Completing the square for a sextic single well

(a) A particle on the line has H = −d²/dx² + V with V = 4x⁶ − x (ħ²/2m = 1). E₀ is its lowest energy. Bound E₀ from below by factorizing H, and from above by a trial state.
(b) As in (a), with V = 4x⁶ − 2x.

Bounds are rounded outwards (lower ones down, upper ones up). Gaps, and the percentages by which bounds miss, come from the rounded numbers as printed.

(a) For real W(x), integrating ‖ψ′ + Wψ‖² by parts gives H = A†A + U, with A = d/dx + W and U = V + W′ − W². As A†A ≥ 0, E₀ ≥ inf U, and a number lies under U if the difference can be written with no negative term.

With W = ax, U = 4x⁶ − a²x² − x + a, and inf U is largest near a = 1.18. For W = x,
  W′ = 1 and W² = x²
  U = 4x⁶ − x² − x + 1
  U − 7/32 = 4x⁶ − x² − x + 25/32 = (x − 5/8)²[4x²(x + 5/8)² + (25/8)(x + 5/8)² + 1889/2560] + (477/5120)(x − 5/12)² ≥ 0
so E₀ ≥ 7/32 > 0.21.

With W = bx³ + ax, U = (4 − b²)x⁶ − 2abx⁴ + (3b − a²)x² − x + a, and inf U is largest near a = 1.28 and b = 1.41. For W = 5x³/4 + 5x/4,
  W′ = 15x²/4 + 5/4 and W² = 25x⁶/16 + 25x⁴/8 + 25x²/16
  U = 39x⁶/16 − 25x⁴/8 + 35x²/16 − x + 5/4
  U − 13/12 = 39x⁶/16 − 25x⁴/8 + 35x²/16 − x + 1/6 = (x − 1/3)²[(x − 2/3)²[(39/16)(x + 1)² + 79/186] + (15/62)(x − 3/20)²] + (3/160)(x + 31/27)² ≥ 0
so E₀ ≥ 13/12 > 1.08.

Upper bound. The mean energy of any trial state is at least E₀. Take ψ = φ = e^(−5x²/4), so that ψ′/φ = −5x/2. Averaging over the normalized φ², x is Gaussian with mean 0 and variance 1/5, so ⟨x⟩ = 0, ⟨x²⟩ = 1/5 and ⟨x⁶⟩ = 3/25. Then
  kinetic = ⟨25x²/4⟩ = 5/4
  potential = ⟨4x⁶ − x⟩ = 12/25
and E₀ ≤ 5/4 + 12/25 = 173/100 = 1.73.

So 1.08 ≤ E₀ ≤ 1.73, a gap of 32% of the zero-point energy (2.01). Numerically (uncertified) E₀ ≈ 1.571. On the same scale the lower bounds 0.21 and 1.08 miss it by 68% and 24%, and the upper by 7.9%. In the numerical state, and for the last W, ⟨A†A⟩ makes up 13% of E₀ − 13/12 and ⟨U − 13/12⟩ the other 87%.

(b) With W = ax², U = 4x⁶ − a²x⁴ + (2a − 2)x, and inf U is largest near a = 1.00. For W = x²,
  W′ = 2x and W² = x⁴
  U = 4x⁶ − x⁴
  U + 1/75 = 4x⁶ − x⁴ + 1/75 = (x² − 1/6)²(4x² + 1/3) + 11/2700 ≥ 0
so E₀ ≥ −1/75 > −0.02.

With W = bx³ + ax, U = (4 − b²)x⁶ − 2abx⁴ + (3b − a²)x² − 2x + a, and inf U is largest near a = 1.06 and b = 1.61. For W = 8x³/5 + x,
  W′ = 24x²/5 + 1 and W² = 64x⁶/25 + 16x⁴/5 + x²
  U = 36x⁶/25 − 16x⁴/5 + 19x²/5 − 2x + 1
  U − 2/3 = 36x⁶/25 − 16x⁴/5 + 19x²/5 − 2x + 1/3 = (x − 1/3)²[(36/25)(x² + x/3 − 4/3)² + (24/25)(x − 1/3)² + 109/975] + (128/2925)(x + 3/4)² ≥ 0
so E₀ ≥ 2/3 > 0.66.

Upper bound. Take ψ = φ = e^(−3(x − 1/4)²/2), so that ψ′/φ = 3/4 − 3x. Averaging over the normalized φ², x is Gaussian with mean 1/4 and variance 1/6, so ⟨x⟩ = 1/4, ⟨x²⟩ = 11/48 and ⟨x⁶⟩ = 5809/36864. Then
  kinetic = ⟨9x² − 9x/2 + 9/16⟩ = 33/16 − 9/8 + 9/16 = 3/2
  potential = ⟨4x⁶ − 2x⟩ = 5809/9216 − 1/2 = 1201/9216
and E₀ ≤ 3/2 + 1201/9216 = 15025/9216 < 1.64.

So 0.66 ≤ E₀ ≤ 1.64, a gap of 40% of the zero-point energy (2.44). Numerically (uncertified) E₀ ≈ 1.430. On the same scale the lower bounds −0.02 and 0.66 miss it by 59% and 32%, and the upper by 8.6%. In the numerical state, and for the last W, ⟨A†A⟩ makes up 22% of E₀ − 2/3 and ⟨U − 2/3⟩ the other 78%.